The 1sσ level of NeLi¹²⁺ at R = 0.1 bohr

An electron in ℝ³ has H = −½Δ − 10/r_A − 3/r_B in atomic units, with A and B fixed 0.1 apart. In ξ = (r_A+r_B)/0.1 and η = (r_B−r_A)/0.1, 1sσ has axial angular momentum m = 0, no node in ξ and no node in η. We enclose the 1sσ eigenvalue E.

Bounds are rounded outwards (lower ones down, upper ones up). Gaps and percentages come from the printed numbers, unless stated otherwise.

At R = 0 the level is the 1s state of charge 13, at −169/2. At large R, 1sσ becomes A's n = 1 parabolic state with n₁ = 0, n₂ = 0, at −50.

With E = −200p², 2r_Ar_B(H−E) splits into
X = −∂(ξ²−1)∂ + p²(ξ²−1) − 1.3ξ on ξ > 1 and Y = −∂(1−η²)∂ + p²(1−η²) − 0.7η on |η| < 1.
Let α be X's lowest eigenvalue, and β Y's lowest. Both grow with p, and they cancel at the p of 1sσ. So any p and λ with α ≥ λ ≥ −β prove E ≥ −200p², and the reverse inequalities prove the reverse.

For a lower bound take p = 0.61 and λ = −0.15, and put ν = 1.3/2p = 65/61 and x = 1.22(ξ−1). Expand in Laguerre functions, f = e^(−x/2) Σ cₖLₖ(x). X is the diagonal 2.44(k+1/2) − ν(ν−1) − 1.3, plus D†D with D = x d/dx + x/2 − 4/61. D†D is a sum of squares that link neighbouring k. Dropping the squares that reach k ≥ 2 can only lower X + 0.15. It leaves a diagonal tail ≥ 4.88 and this form, exact in the proof and rounded here:
0.0001263c₀² + 2.440c₁² + (0.06557c₀ + c₁)².
Gaussian elimination, here and below on the exact form, gives the pivots 0.00443 (c₀), 2.47 (c₁). Each negative one counts an eigenvalue under λ, and with no negative pivot, α ≥ −0.15.

On series Σ (2l+1)uₗPₗ(η) of Legendre polynomials, Y − 0.15 has the form Σ [(2l+1)(l²+l−0.85)uₗ² + 0.7(l+1)(uₗ−uₗ₊₁)² + 0.3721(l+1)(l+2)(uₗ−uₗ₊₂)²/(2l+3)]. Dropping the squares that reach l ≥ 4 leaves a tail ≥ 19.15 and this symmetric 4×4 band matrix:
l | diagonal | to l+1 | to l+2 | pivot
0 | 0.09807 | −0.7 | −0.2481 | 0.0981
1 | 5.997 | −1.4 | −0.4465 | 1.00
2 | 29.50 | −2.1 | – | 18.8
3 | 80.60 | – | – | 79.7
With no negative pivot, β ≥ 0.15 and E ≥ −200(0.61)² ≥ −74.5.

For an upper bound keep every square, but set the coefficients with k ≥ 2 or l ≥ 4 to zero, which can only raise α and β. At p = 0.605, λ = −0.16 and ν = 130/121, X + 0.16 gives
−0.009913c₀² + 2.410c₁² + (0.07438c₀ + c₁)² + (−0.9256c₁)²,
which is about −0.0044 at (c₀, c₁) = (1, 0), so α < −0.16. Y − 0.16 gives Σ [(2l+1)(l²+l−0.86)uₗ² + 0.7(l+1)(uₗ−uₗ₊₁)² + 0.366025(l+1)(l+2)(uₗ−uₗ₊₂)²/(2l+3)], which is about −6.6 at (u₀, u₁, u₂, u₃) = (50, 6, 1, 0). So β < 0.16 and E < −73.2.

Keeping N Laguerre and L Legendre terms, and tuning p, gives these bounds on E. The spreads are the distances between the two bounds on α, and on β, at the true p.
N | L | α spread | β spread | lower | upper | gap/(−E) | time
0 | 0 | – | – | −162 | none | – | 6 ms
2 | 2 | 0.0003 | 0.3 | −92.2 | −73.4 | 26% | 8 ms
2 | 4 | 0.0003 | 0.0001 | −73.723 | −73.700 | 0.031% | 6 ms
3 | 6 | 4×10⁻⁵ | 4×10⁻⁹ | −73.7065 | −73.7044 | 0.0028% | 7 ms
4 | 6 | 7×10⁻⁶ | 4×10⁻⁹ | −73.70536 | −73.70500 | 0.00049% | 7 ms
5 | 6 | 1×10⁻⁶ | 4×10⁻⁹ | −73.705181 | −73.705102 | 0.00011% | 7 ms
6 | 6 | 4×10⁻⁷ | 4×10⁻⁹ | −73.705145 | −73.705124 | 2.8×10⁻⁵% | 8 ms
8 | 6 | 3×10⁻⁸ | 4×10⁻⁹ | −73.7051333 | −73.7051311 | 3.0×10⁻⁶% | 20 ms
The first row, with no squares, solves 2p + 0.65/p − 0.4225/p² = 2. With long cuts but one whole group of squares omitted, the bound is −113 without 0.7(1−η) (53% too low), −90.6 without p²(1−η²) (23% too low) and −73.90 without D†D (0.26% too low).

Uncertified, the eigenfunctions of X and Y for 1sσ have ⟨ξ⟩ = 1.853, ⟨ξ²⟩ = 4.153, ⟨η⟩ = 0.237 and ⟨η²⟩ = 0.363. So ⟨1/r_A⟩ = 20(1.853 + 0.237)/(4.153 − 0.363) = 11.0, ⟨1/r_B⟩ = 20(1.853 − 0.237)/(4.153 − 0.363) = 8.53. Their unrounded values give ⟨−½Δ⟩ = 62.2 and, by the virial theorem, dE/dR = 115.

Changing the number of η nodes from 0, cuts that reach a gap of 0.01% before rounding give:
level | ξ, η nodes | p | N | L | E
1sσ | 0, 0 | 0.61 | 3 | 5 | [−73.707, −73.704]
2pσ | 0, 1 | 0.33 | 3 | 5 | [−21.923, −21.922]
3dσ | 0, 2 | 0.22 | 3 | 5 | [−9.4256, −9.4255]
4fσ | 0, 3 | 0.16 | 4 | 6 | [−5.2864, −5.2862]
5gσ | 0, 4 | 0.13 | 5 | 7 | [−3.3812, −3.3811]